Ising model on the square bilayer, with J₁, J₁′, J₂, J₃, J₄ and h

The infinite square bilayer consists of the integer points (x, y, z) with z = 0 or 1, with metric R² = x² + y² + z². Each site has a spin σ = ±1, and H = Σ J σᵢσⱼ − Σ h σᵢ, counting each pair once, with couplings labelled by symmetry class.

class | R² | example | pairs per site
1 | 1 | (0,0,0) to (1,0,0), Δz = 0 | 2
1′ | 1 | (0,0,0) to (0,0,1), Δz = ±1 | 1/2
2 | 2 | (0,0,0) to (1,0,1), Δz = ±1 | 2
3 | 3 | (0,0,0) to (1,1,1) | 2
4 | 4 | (0,0,0) to (2,0,0) | 2

Bound the ground-state energy per site, E₀, for (J₁, J₁′, J₂, J₃, J₄, h) = (−20, 6, 20, 2, 18, 77), (20, −15, 10, 5, 5, 141), (12, 12, 1, 4, 1, 73), (4, 1, 3, 4, 1, 28), (3, 2, 2, 2, 1, 27) and (−4, 4, −2, 2, −1, 3).

With spatial averages M = ⟨σ⟩ and C = ⟨σᵢσⱼ⟩, the energy per site is E = 2J₁C₁ + (1/2)J₁′C₁′ + 2J₂C₂ + 2J₃C₃ + 2J₄C₄ − hM. An inequality that holds in every state of a small cluster can be averaged over all the cluster's symmetry images. That makes it a linear constraint on these moments in any configuration, periodic or not. Below, a, b, c, … are the values on a cluster's sites, in order, and brackets give the classes of their pairs. Each step adds a constraint that the last optimum violates, and minimizes E again. The steps were picked from a wider search, with the final certificate known.

For (−20, 6, 20, 2, 18, 77), E = −77M − 40C₁ + 3C₁′ + 40C₂ + 4C₃ + 36C₄. Term by term, E ≥ −200 at the moments (M, C₁, C₁′, C₂, C₃, C₄) = (1, 1, −1, −1, −1, −1).
On the pair a (0,0,0), b (1,0,1) [in class 2], L₁ = ⟨(1−a)(1−b)⟩ = 1 − 2M + C₂ ≥ 0. It was −2 at the last optimum; now linear programming gives E ≥ −123 at (0, 1, −1, −1, −1, −1).
On the straight row a (0,0,0), b (1,0,0), c (2,0,0) [ab, bc in class 1; ac in 4], ⟨(a−b+c)²⟩ = 3 − 4C₁ + 2C₄ ≥ 1, as the sum is odd, so L₂ = 1 − 2C₁ + C₄ ≥ 0. It was −2; now E ≥ −83 at (0, 0, −1, −1, −1, −1).
On (0,0,0), (2,0,0), (1,1,1) [ac, bc in 3; ab in 4], (a+b+c)² ≥ 1 gives L₃ = 1 + 2C₃ + C₄ ≥ 0. It was −2; now E ≥ −79 at (0, 0, −1, −1, 0, −1).
On (0,0,0), (2,0,0), (1,0,1) [ac, bc in 2; ab in 4], (a+b+c)² ≥ 1 gives L₄ = 1 + 2C₂ + C₄ ≥ 0. It was −2; now E ≥ −155/2 at (1/2, 0, −1, 0, 0, −1).
On (0,0,0), (2,0,0) [in class 4], L₅ = ⟨(1−a)(1−b)⟩ = 1 − 2M + C₄ ≥ 0. It was −1; now E ≥ −206/3 at (1/3, 1/3, −1, −1/3, −1/3, −1/3).
On (0,0,0), (0,0,1) [in class 1′], L₆ = ⟨(1−a)(1−b)⟩ = 1 − 2M + C₁′ ≥ 0. It was −2/3; now E ≥ −200/3 at (1/3, 1/3, −1/3, −1/3, −1/3, −1/3).
On the tetrahedron a (−1,0,0), b (1,0,0), c (0,−1,1), d (0,1,1) [ac, ad, bc, bd in 3; ab, cd in 4], ⟨(a+b+c+d−1)²⟩ = 5 − 8M + 8C₃ + 4C₄ ≥ 1, so L₇ = 1 − 2M + 2C₃ + C₄ ≥ 0. It was −2/3; now E ≥ −196/3 at (1/3, 1/3, −1/3, −1/3, 0, −1/3).
The certificate is E + 196/3 = (79/3)L₁ + 20L₂ + (41/6)L₄ + (43/6)L₅ + 3L₆ + 2L₇, in which no term is negative. From above, a search of periodic cells suggests σ = −1 only where x − y + 3z ≡ 0, 1 mod 6 (12-site cell). Per cell 8 of 24, 4 of 6, 16 of 24, 12 of 24 and 16 of 24 pairs are antiparallel, which matches the optimum, so E₀ = −196/3.
Relative to the ordering energy (a uniformly random configuration’s energy minus this one’s), 196/3, the gap went 206%, 88%, 27%, 21%, 19%, 5.1%, 2.0%, 0, and dropping one constraint reopens it to 81% (L₁), 41% (L₂), 21% (L₄), 11% (L₅), 3.1% (L₆) or 2.0% (L₇). For general couplings the multipliers are (2J₂ + h − 2J₁ − J₁′ − 4J₄)/3 on L₁, −J₁ on L₂, (2J₁ + J₁′ + 4J₂ + 4J₄ − h)/6 on L₄, (4J₁ − J₁′ − 4J₂ − 6J₃ + 8J₄ + h)/6 on L₅, J₁′/2 on L₆ and J₃ on L₇. Varying h alone, the proof holds for 34 ≤ h ≤ 118. Below 34 the structure is beaten by σ = −1 only where z ≡ 1 mod 2 (2-site cell), with moments (0, 1, −1, −1, −1, 1).

For (20, −15, 10, 5, 5, 141), E = −141M + 40C₁ − (15/2)C₁′ + 20C₂ + 10C₃ + 10C₄. With L₁ to L₇, E ≥ −317/2 at (1, −1, 1, 1, 0, 1).
On (0,0,0), (1,0,0) [in class 1], L₈ = ⟨(1−a)(1−b)⟩ = 1 − 2M + C₁ ≥ 0. It was −2; now E ≥ −157/2 at (1, 1, 1, 1, 0, 1).
On (0,0,0), (1,1,1) [in class 3], L₉ = ⟨(1−a)(1−b)⟩ = 1 − 2M + C₃ ≥ 0. It was −1; now E ≥ −78 at (1/2, 0, 1, 0, 0, 0).
On a (−1,0,0), b (0,0,0), c (1,0,0), d (0,−1,1), e (0,1,1) [ab, bc in 1; bd, be in 2; ad, ae, cd, ce in 3; ac, de in 4], ⟨(a+b+c+d+e−2)²⟩ = 9 − 20M + 4C₁ + 4C₂ + 8C₃ + 4C₄ ≥ 1, so L₁₀ = 2 − 5M + C₁ + C₂ + 2C₃ + C₄ ≥ 0. It was −1/2; now E ≥ −761/10 at (3/5, 1/5, 1, 1/5, 1/5, 1/5).
The certificate is E + 761/10 = (81/5)L₁ + (31/5)L₅ + (181/5)L₈ + (12/5)L₉ + (19/5)L₁₀ + (15/2)(1 − C₁′). Take σ = −1 only where 2x − y ≡ 0 mod 5 (10-site cell). Per cell 8 of 20, 0 of 5, 8 of 20, 8 of 20 and 8 of 20 pairs are antiparallel, which matches the optimum, so E₀ = −761/10.
Relative to the ordering energy, 761/10, the gap went 108%, 3.2%, 2.5%, 0, and dropping one constraint reopens it to 43% (L₁), 5.8% (L₅), 95% (L₈), 3.2% (L₉) or 2.5% (L₁₀). The simpler choice of σ = −1 only where x − y ≡ 0 mod 3 (6-site cell) has moments (1/3, −1/3, 1, −1/3, 1/3, −1/3), so the certificate's nonzero term is L₉ = 2/3, and it lies (12/5)·(2/3) = 8/5 above the lower bound.

For (12, 12, 1, 4, 1, 73), E = −73M + 24C₁ + 6C₁′ + 2C₂ + 8C₃ + 2C₄. With L₁ to L₁₀, E ≥ −36 at (0, −1, −1, 0, −1, 1).
On the square a (0,0,0), b (1,0,0), c (0,0,1), d (1,0,1) [ab, cd in 1; ac, bd in 1′; ad, bc in 2], ⟨(a+b+c+d−1)²⟩ = 5 − 8M + 4C₁ + 4C₁′ + 4C₂ ≥ 1, so L₁₁ = 1 − 2M + C₁ + C₁′ + C₂ ≥ 0. It was −1; now E ≥ −107/3 at (1/3, −1/3, −1/3, 1/3, −1/3, 1/3).
The certificate is E + 107/3 = (17/3)L₆ + (1/3)L₇ + 22L₈ + 4L₉ + (5/3)L₁₀ + (1/3)L₁₁. Take σ = −1 only where x − y + 3z ≡ 0, 2 mod 6 (12-site cell). Per cell 16 of 24, 4 of 6, 8 of 24, 16 of 24 and 8 of 24 pairs are antiparallel, which matches the optimum, so E₀ = −107/3.
Relative to the ordering energy, 107/3, the gap went 0.93%, 0, and dropping one constraint reopens it to 21% (L₆), 0.37% (L₇), 121% (L₈), 9.3% (L₉), 2.3% (L₁₀) or 0.93% (L₁₁). For general couplings the multipliers are (J₁′ + 8J₄ + 2h − 8J₁ − 4J₂ − 8J₃)/6 on L₆, (4J₁ + J₁′ − 4J₂ + 4J₃ + 2J₄ − h)/3 on L₇, 2J₁ − 2J₂ on L₈, 2J₃ − 4J₄ on L₉, (4J₂ + 4J₄ + h − 4J₁ − J₁′ − 4J₃)/3 on L₁₀ and (4J₁ + J₁′ + 2J₂ + 4J₃ − 4J₄ − h)/3 on L₁₁. Varying J₁′ alone, the proof holds for 11 ≤ J₁′ ≤ 17. Below 11 the structure is beaten by σ = −1 only where x − y + z ≡ 0 mod 4 (8-site cell), with moments (1/2, 0, 0, 1/2, 0, 0). Above 17 it is beaten by σ = −1 only where x + y + z ≡ 0 mod 2 (4-site cell), with moments (0, −1, −1, 1, −1, 1).

For (4, 1, 3, 4, 1, 28), E = −28M + 8C₁ + (1/2)C₁′ + 6C₂ + 8C₃ + 2C₄. With L₁ to L₁₁, E ≥ −31/2 at (0, −1, 1, −1, −1/2, 1).
On the rectangle a (0,0,0), b (0,1,0), c (1,0,1), d (1,1,1) [ab, cd in 1; ac, bd in 2; ad, bc in 3], ⟨(a+b+c+d−1)²⟩ = 5 − 8M + 4C₁ + 4C₂ + 4C₃ ≥ 1, so L₁₂ = 1 − 2M + C₁ + C₂ + C₃ ≥ 0. It was −3/2; now E ≥ −13 at (1/2, 0, 0, 0, 0, 1/2).
On a (−1,0,0), b (0,0,0), c (1,0,0), d (0,−1,1), e (0,0,1), f (0,1,1) [ab, bc, de, ef in 1; be in 1′; ae, bd, bf, ce in 2; ad, af, cd, cf in 3; ac, df in 4], ⟨(a+b+c+d+e+f−3)²⟩ = 15 − 36M + 8C₁ + 2C₁′ + 8C₂ + 8C₃ + 4C₄ ≥ 1, so L₁₃ = 7 − 18M + 4C₁ + C₁′ + 4C₂ + 4C₃ + 2C₄ ≥ 0. It was −1; now E ≥ −25/2 at (1/2, 0, 1, 0, 0, 1/2).
The certificate is E + 25/2 = 2L₈ + (3/2)L₉ + (1/2)L₁₀ + (5/2)L₁₂ + (3/4)L₁₃ + (1/4)(1 − C₁′). Take σ = −1 only where 2x + y ≡ 0 mod 4 (8-site cell). Per cell 8 of 16, 0 of 4, 8 of 16, 8 of 16 and 4 of 16 pairs are antiparallel, which matches the optimum, so E₀ = −25/2.
Relative to the ordering energy, 25/2, the gap went 24%, 4.0%, 0, and dropping one constraint reopens it to 18% (L₈), 4.8% (L₉), 1.1% (L₁₀), 24% (L₁₂) or 4.0% (L₁₃). As C₄ = 1/2 − (5/4)L₉ + (5/4)L₁₀ − (3/4)L₁₂ − (1/8)L₁₃ − (1/8)(1 − C₁′), any configuration within ε of E₀ has 1/2 − (5/6)ε ≤ C₄ ≤ 1/2 + (5/2)ε.

For (3, 2, 2, 2, 1, 27), E = −27M + 6C₁ + C₁′ + 4C₂ + 4C₃ + 2C₄. With L₁ to L₁₃, E ≥ −37/3 at (2/3, 1/3, 1/3, 1/3, 1/3, 1/3).
The certificate is E + 37/3 = (5/3)L₁ + (5/6)L₅ + (5/12)L₆ + (11/3)L₈ + (5/3)L₉ + (7/12)L₁₃. Take σ = −1 only at (0,0,0), with periods (1,1,0), (−1,2,0) (6-site cell). Per cell 4 of 12, 1 of 3, 4 of 12, 4 of 12 and 4 of 12 pairs are antiparallel, which matches the optimum, so E₀ = −37/3.
Relative to the ordering energy, 37/3, dropping one constraint reopens the gap to 14% (L₁), 3.4% (L₅), 3.4% (L₆), 30% (L₈), 14% (L₉) or 3.8% (L₁₃). As M = 2/3 − (1/3)L₁ − (1/6)L₅ − (1/12)L₆ − (1/3)L₈ − (1/3)L₉ + (1/12)L₁₃, any configuration within ε of E₀ has 2/3 − (1/5)ε ≤ M ≤ 2/3 + (1/7)ε.

For (−4, 4, −2, 2, −1, 3), E = −3M − 8C₁ + 2C₁′ − 4C₂ + 4C₃ − 2C₄. With L₁ to L₁₃, E ≥ −20 at (0, 1, −1, 1, −1, 1).
On (0,0,0), (0,1,0), (1,0,1) [ab in 1; ac in 2; bc in 3], (b+c−a)² ≥ 1 gives L₁₄ = 1 − C₁ − C₂ + C₃ ≥ 0. It was −2; now E ≥ −12 at (0, 1, −1, 1, 1, 1).
The certificate is E + 12 = (3/2)L₆ + 4L₁₄ + 4(1 − C₁) + (1/2)(1 + C₁′) + 2(1 − C₄). Take σ = −1 only where z ≡ 1 mod 2 (2-site cell). Per cell 0 of 4, 1 of 1, 4 of 4, 4 of 4 and 0 of 4 pairs are antiparallel, and the moments are (0, 1, −1, −1, −1, 1), so E₀ = −12.
Relative to the ordering energy, 12, the gap went 67%, 0, and dropping one constraint reopens it to 25% (L₆) or 67% (L₁₄).

The searches whose results were kept took 0.5 s.